Gap of the spin-2 XXZ ferromagnet with kinks

An infinite spin-2 chain has H = Σhᵢ, with h = 4 − SᶻSᶻ′ − (20/29)(SˣSˣ′ + SʸSʸ′) + (42/29)(Sᶻ − Sᶻ′), where the prime marks the right site. Bound Δ, the infimum of the positive spectrum above the two polarized states and the kinks from down on the left to up on the right.

All bounds are rounded outwards (lower ones down, upper ones up). The percentage width comes from the printed bounds, as does the percentage after “more than”, which is rounded up.

Count Sᶻ + 2 particles on each site. A diagonal similarity turns −H into a Markov generator. A particle hops from a site with a to a neighbour with b at rate u(a)v(b) times 25/29 to the right and 4/29 to the left, where u(1…4) = 1, 2, 3, 4 and v(0…3) = 4, 3, 2, 1. By occupations, minus the generator has these nonzero blocks on one bond:
01 10 (and 1 more with this spectrum): [[16,−16], [−100,100]]/29, eigenvalues 0, 4
02 11 20 (and 1 more with this spectrum): [[32,−32,0], [−75,87,−12], [0,−200,200]]/29, characteristic polynomial x(841x² − 9251x + 21784), eigenvalues 0, 3.41, 7.59
03 12 21 30 (and 1 more with this spectrum): [[48,−48,0,0], [−50,74,−24,0], [0,−150,158,−8], [0,0,−300,300]]/29, eigenvalues 0, 2.89, 6.19, 10.9
04 13 22 31 40: [[64,−64,0,0,0], [−25,61,−36,0,0], [0,−100,116,−16,0], [0,0,−225,229,−4], [0,0,0,−400,400]]/29, eigenvalues 0, 2.49, 4.77, 8.62, 14.1
The largest eigenvalue of any block is at most 71/5. The slowest blocks on two bonds are
001 010 100 (and 1 more with this spectrum): [[16,−16,0], [−100,116,−16], [0,−100,100]]/29, eigenvalues 0, 76/29, 156/29
002 011 020 101 110 200 (and 1 more with this spectrum): [[32,−32,0,0,0,0], [−75,103,−12,−16,0,0], [0,−200,232,0,−32,0], [0,−100,0,116,−16,0], [0,0,−75,−100,187,−12], [0,0,0,0,−200,200]]/29, eigenvalues 0, 2.40, 4.70, 5.30, 7.66, …
3 particles (and 1 more with this spectrum): eigenvalues 0, 2.17, 4.07, 5.01, 6.60, …
4 particles (and 1 more with this spectrum): eigenvalues 0, 1.99, 3.43, 4.67, 5.49, …
5 particles (and 1 more with this spectrum): eigenvalues 0, 2.09, 3.84, 4.57, 6.21, …
6 particles: eigenvalues 0, 2.14, 4.02, 4.47, 6.49, …

Upper bounds. A lone particle or hole has the band w(1 − (20/29)cos k), with w = 4, so Δ ≤ 36/29. A kink's sector has exactly one zero mode, so by min–max the second level of any truncation is at least Δ. The configurations …00144…, …001044…, …002344…, …0010044…, …0011344…, …003244…, …0024344… give [[64,−16,−48,0,0,0,0], [−100,180,0,−16,−64,0,0], [−50,0,122,0,−32,−24,−16], [0,−100,0,180,0,0,0], [0,−25,−75,0,180,0,0], [0,0,−150,0,0,238,0], [0,0,−100,0,0,0,180]]/29, whose lowest level is about 0.452 and whose second is at most 3.48. A droplet, a few particles in the empty chain or holes in the full one, has no zero mode, so its first level counts. It is taken up to translation, at k = 0. Keeping more and more configurations, and leaving out sectors that repeat a last bound:
sector of | configurations kept | Δ ≤ | seconds, including any abandoned larger truncations
…0044… | 5, 23, 226 | 3.02, 2.13, 1.35 | 0.7
…00144… | 7, 29, 272 | 3.48, 2.18, 1.35 | 0.7
…00244… | 8, 32, 290 | 3.93, 2.22, 1.35 | 0.7
…00200… | 3, 5, 9, 15, 31 | 3.11, 2.65, 2.50, 2.47, 2.46 | 0.03
…00300… | 6, 15, 45, 120, 496 | 4.94, 3.97, 3.67, 3.62, 3.62 | 0.7
…00400… | 7, 22, 95, 372 | 8.35, 5.76, 4.87, 4.72 | 1
…004100… | 12, 45, 238 | 9.00, 6.72, 5.86 | 1

Lower bounds. Let εₘ be the least nonzero level of m consecutive terms with open ends. Terms more than 1 apart commute, so their products are ≥ 0, and ‖h‖ ≤ 71/5. Squaring the block and adding its translates, as Knabe did, then gives Δ ≥ (mεₘ − 71/5)/(m − 1), which no length below makes positive. More flexibly, a semidefinite program makes Σᵢⱼhᵢhⱼ/(m − |i − j|) − γΣhᵢ/m + Y⊗1 − 1⊗Y ≥ 0 on the block, where Y acts on the excited states of m − 1 terms, within each class of strings that they connect. Over all translates Y cancels and only distant products are missing, so H² ≥ γH and Δ ≥ γ.
m | largest matrix | εₘ ≥ | particles in it | unknowns in Y | γ | seconds
2 | 19 | 1.991 | 4 | 30 | 1.181 | 0.1
3 | 85 | 1.635 | 8 | 813 | 1.186 | 1
4 | 381 | 1.482 | 8 | – | not run | 0.5

What mattered at m = 3. Each version of that inequality is limited by a worst block state (uncertified), whose products at distance 0, 1, … add up to about the best γ, in units of its energy. With Y = 0 it has 21, 58, 21% of its energy on successive terms, whereas Y forces equal shares.
version | % of its energy in the leading parts of h, by particles n on the bond | products by distance | γ
Y = 0 | n = 4: 43, n = 3: 11, n = 5: 11, n = 2: 11, the rest: 24 | 3.105, −2.172, 0.001 | 0.935
no products beyond distance 1 | n = 1: 28, n = 7: 28, n = 4: 18, n = 2: 8, the rest: 18 | 3.574, −2.389 | 1.185
full | n = 1: 28, n = 7: 28, n = 4: 17, n = 2: 8, the rest: 19 | 3.578, −2.392, 0.0004 | 1.186

So 1.186 ≤ Δ ≤ 36/29, a width of 4.5% of the upper bound. No kink or droplet has a positive level more than 4.5% below the lower of the lone particle's and hole's bands.